Sharing out the kinetic energy in He₂H₃⁶⁺ as a piece of the simple cubic lattice

Nuclei 1–5, of charges 2, 1, 1, 2, 1, are fixed at (0,0,1), (0,1,1), (1,1,1), (2,1,0) and (2,1,1), in units of 1.2. An electron in ℝ³, at distances r₁, …, r₅ from them, has H = −½Δ − 2/r₁ − 1/r₂ − 1/r₃ − 2/r₄ − 1/r₅ in atomic units. How well do fragments of fewer than 5 nuclei bound its ground energy E from below?

Bounds are rounded outwards (lower ones down, upper ones up). Gaps, and the percentages of them closed, come from the printed bounds.

The point group C₂ makes the sites within {1,4} and {2,5} equivalent. The distances are
site | to 1 | to 2 | to 3 | to 4 | to 5
1 | 0 | 1.2 | 1.70 | 2.94 | 2.68
2 | 1.2 | 0 | 1.2 | 2.68 | 2.4
3 | 1.70 | 1.2 | 0 | 1.70 | 1.2

If H is an average of Hamiltonians with charges on fewer sites, E is at least the average of their ground energies, since H's ground state is a trial state for each of these fragments. If each fragment's weight is shared among its images under C₂, it's enough to match the total charges 4 on {1,4}, 2 on {2,5} and 1 on {3}. Single atoms do best with charge 7 each and the weights 4/7, 2/7 and 1/7, which gives E ≥ −24.5. For more sites, a search with linear programs picks weights, and charges in steps of 0.5. Beyond pairs it skips some sets of sites, favouring the most spread out. Pairs are certified in spheroidal coordinates, larger fragments by Birman–Schwinger.

With nearest-neighbour pairs:
−½Δ − 5/r₁ − 2/r₂ (sites 1.2 apart) ≥ −14.18, weight 4/5
−½Δ − 2/r₂ − 5/r₃ (sites 1.2 apart) ≥ −14.18, weight 1/5
The charges add up: (4/5)(5) = 4 on {1,4}; (4/5)(2) + (1/5)(2) = 2 on {2,5}; (1/5)(5) = 1 on {3}. So E ≥ −(4/5)(14.18) − (1/5)(14.18) ≥ −14.18.

With all pairs:
−½Δ − 3.5/r₁ − 3.5/r₃ (sites 1.70 apart) ≥ −8.35, weight 2/7
−½Δ − 3.5/r₁ − 3.5/r₄ (sites 2.94 apart) ≥ −7.33, weight 1/7
−½Δ − 3.5/r₁ − 3.5/r₅ (sites 2.68 apart) ≥ −7.45, weight 4/7
The charges add up: (2/7)(3.5) + (1/7)(7) + (4/7)(3.5) = 4 on {1,4}; (4/7)(3.5) = 2 on {2,5}; (2/7)(3.5) = 1 on {3}. So E ≥ −(2/7)(8.35) − (1/7)(7.33) − (4/7)(7.45) ≥ −7.69.

With triples:
−½Δ − 2/r₁ − 2/r₂ − 2.5/r₄ (sites 1.2, 2.94, 2.68 apart) ≥ −4.98, weight 1/6
−½Δ − 2/r₁ − 2/r₂ − 2.5/r₅ (sites 1.2, 2.68, 2.4 apart) ≥ −5.09, weight 1/6
−½Δ − 2.5/r₁ − 2.5/r₂ − 3/r₅ ≥ −6.93, weight 1/6
−½Δ − 2.5/r₁ − 2/r₃ − 2.5/r₄ (sites 1.70, 2.94, 1.70 apart) ≥ −5.42, weight 1/2
The charges add up: (1/6)(4.5) + (1/6)(2) + (1/6)(2.5) + (1/2)(5) = 4 on {1,4}; (1/6)(2) + (1/6)(4.5) + (1/6)(5.5) = 2 on {2,5}; (1/2)(2) = 1 on {3}. So E ≥ −(1/6)(4.98) − (1/6)(5.09) − (1/6)(6.93) − (1/2)(5.42) ≥ −5.55.

With quadruples:
−½Δ − 2/r₁ − 1.5/r₂ − 1.5/r₃ − 2.5/r₄ (sites 1.2, 1.70, 2.94, 1.2, 2.68, 1.70 apart) ≥ −5.59, weight 2/3
−½Δ − 1.5/r₁ − 1.5/r₂ − 1.5/r₄ − 1.5/r₅ (sites 1.2, 2.94, 2.68, 2.68, 2.4, 1.2 apart) ≥ −3.89, weight 1/3
The charges add up: (2/3)(4.5) + (1/3)(3) = 4 on {1,4}; (2/3)(1.5) + (1/3)(3) = 2 on {2,5}; (2/3)(1.5) = 1 on {3}. So E ≥ −(2/3)(5.59) − (1/3)(3.89) ≥ −5.03.

All 5 nuclei together, with 11 Sturmian shells each, give −4.836 ≤ E ≤ −4.798 in 1.4 s. Gaps are measured from −4.798.
fragments | site sets tried | lower | gap/(−E) | previous gap closed | added time
atoms | 3 | −24.5 | 411% | – | –
nearest-neighbour pairs | 2 | −14.18 | 196% | 52% | 0.2 s
all pairs | 6 | −7.69 | 60% | 69% | 0.2 s
triples | 5 | −5.55 | 16% | 74% | 8.5 s
quadruples | 3 | −5.03 | 4.8% | 69% | 8.8 s
About 12% of the last gap is slack in the fragments' own floors, judging by uncertified energies.

By weight, the chosen pairs are 2.44 apart, against 1.89 over all 10 pairs. Searching again without one pair and its equivalents takes −7.69 to −9.35 for {1,4}, −8.00 for {1,3} and −7.71 for {1,5}. The pair bound lets each fragment choose its own state, with these uncertified moments:
state | ⟨−½Δ⟩ | ⟨1/r⟩ at 1,4 | ⟨1/r⟩ at 2,5 | ⟨1/r⟩ at 3
{1,3}, charges 3.5, 3.5 | 5.61 | 1.99 | – | 1.99
{1,4}, charges 3.5, 3.5 | 6.09 | 1.92 | – | –
{1,5}, charges 3.5, 3.5 | 6.06 | 1.93 | 1.93 | –
all 5 | 1.5 | 0.958 | 0.771 | 0.938
On average they pay 5.94 of kinetic energy for 13.6 of attraction, where the real state pays 1.5 for 6.3.

The nuclei repel by at least 10.62, so the −7.69 from all pairs, unlike the atoms' bound, puts this geometry above −2, the energy of He⁺ and 4 distant bare nuclei.